Ground state of a quantum graph with two independent loops and four Dirichlet ends

The wires are AB, AC, BD, CE, CF, DE, EH, FG, FH, GI, GJ, AO, BO, DO, HO of length 1. On each, the Hamiltonian is −d²/dx². At an end marked O, ψ = 0. At the vertices A to J, ψ is continuous and its outgoing slopes add up to zero. Bound the lowest level λ₁.

Bounds are rounded outwards (lower ones down, upper ones up), and the tabulated energies are rounded up. Gaps come from the printed bounds.

The total length is 15, and cutting FG, GI or GJ would isolate a part from O, so rearrangement onto an interval with one free end gives λ₁ ≥ π²/900 ≥ 0.0109.

The torsion function w solves −w″ = 1. Its vertex values, named after the vertices, obey Σ(own − neighbour's)/ℓ = Σℓ/2, summed over a vertex's wires, of lengths ℓ:

6A − 2B − 2C = 3
−2A + 6B − 2D = 3
−2A + 6C − 2E − 2F = 3
−2B + 6D − 2E = 3
−2C − 2D + 6E − 2H = 3
−2C + 6F − 2G − 2H = 3
−2F + 6G − 2I − 2J = 3
−2E − 2F + 6H = 3
−2G + 2I = 1
−2G + 2J = 1

So (A, B, C, D, E, F, G, H, I, J) = (1938, 1552, 3341, 1797, 2918, 4246, 5781, 2695, 6088, 6088)/614.

wire | ℓ | w, with x from the first end | maximum | ∫w | ∫w²
AB | 1 | 969/307 − 79x/614 − x²/2 | 3.156 at A | 2.925 | 8.59
AC | 1 | 969/307 + 855x/307 − x²/2 | 5.441 at C | 4.382 | 19.64
BD | 1 | 776/307 + 276x/307 − x²/2 | 2.932 at x = 276/307 | 2.811 | 7.91
CE | 1 | 3341/614 − 58x/307 − x²/2 | 5.441 at C | 5.180 | 26.88
CF | 1 | 3341/614 + 606x/307 − x²/2 | 6.915 at F | 6.262 | 39.39
DE | 1 | 1797/614 + 714x/307 − x²/2 | 4.752 at E | 3.923 | 15.67
EH | 1 | 1459/307 + 42x/307 − x²/2 | 4.762 at x = 42/307 | 4.654 | 21.67
FG | 1 | 2123/307 + 3x − x²/2 | 9.415 at G | 8.249 | 68.56
FH | 1 | 2123/307 − 622x/307 − x²/2 | 6.915 at F | 5.736 | 33.43
GI | 1 | 5781/614 + x − x²/2 | 9.915 at I | 9.749 | 95.06
GJ | 1 | 5781/614 + x − x²/2 | 9.915 at J | 9.749 | 95.06
AO | 1 | 969/307 − 1631x/614 − x²/2 | 3.156 at A | 1.662 | 3.59
BO | 1 | 776/307 − 1245x/614 − x²/2 | 2.528 at B | 1.347 | 2.35
DO | 1 | 1797/614 − 745x/307 − x²/2 | 2.927 at D | 1.547 | 3.11
HO | 1 | 2695/614 − 1194x/307 − x²/2 | 4.389 at H | 2.278 | 6.80

For a positive function, the least value of −w″/w is a lower bound (Barta), so λ₁ ≥ 1/max w ≥ 0.1008. As a trial state, w gives λ₁ ≤ ∫w/∫w² ≈ 70.45/447.7, at most 0.1574.

A bound on λ₂ comes from the trace of the Green function. Between vertices it is the inverse R of the conductance matrix, and 307R has the lower triangle

A: 156
B: 66 146
C: 95 52 233
D: 42 65 61 153
E: 60 49 131 87 212
F: 69 41 166 54 121 308
G: 69 41 166 54 121 308 615
H: 43 30 99 47 111 143 143 187
I: 69 41 166 54 121 308 615 143 922
J: 69 41 166 54 121 308 615 143 615 922

Setting ψ = 0 at all vertices lowers no level, and reduces Σ1/λₙ by T = Σℓ(Rᵤᵤ + Rᵤᵥ + Rᵥᵥ)/3 = (368 + 484 + 364 + 576 + 707 + 452 + 510 + 1231 + 638 + 2152 + 2152 + 156 + 146 + 153 + 187)/921 = 10276/921. It leaves the lowest levels π² and π². So 1/λ₁ ≤ T + 1/π², or λ₁ ≥ 0.08881, and 1/λ₂ ≤ T + 2/π² − 1/0.1574, or λ₂ ≥ 0.199.

The energy of w is 70.45/447.7 ≈ 0.15736, and its variance is 15/447.7 − 0.15736² ≈ 0.00874. Temple's bound is 0.15736 − 0.00874/(0.199 − 0.15736), which leaves nothing. Each further step solves −v″ = w and replaces w by v. The table gives its energy and variance, and Temple's bound both with λ₂ ≥ 0.199 and with λ₂ ≥ 0.532, which an exact count of levels proves.

step | upper | variance | lower, with 0.199 | with 0.532 | smaller gap/upper | time so far
1 | 0.1574 | 0.00874 | no bound | 0.1340 | 15% | <1 ms
2 | 0.144876 | 0.000371 | 0.13802 | 0.14391 | 0.67% | 3 ms
3 | 0.144011 | 2.64×10⁻⁵ | 0.143530 | 0.143942 | 0.048% | 5 ms
4 | 0.143947845 | 1.92×10⁻⁶ | 0.1439129 | 0.1439428 | 0.0035% | 8 ms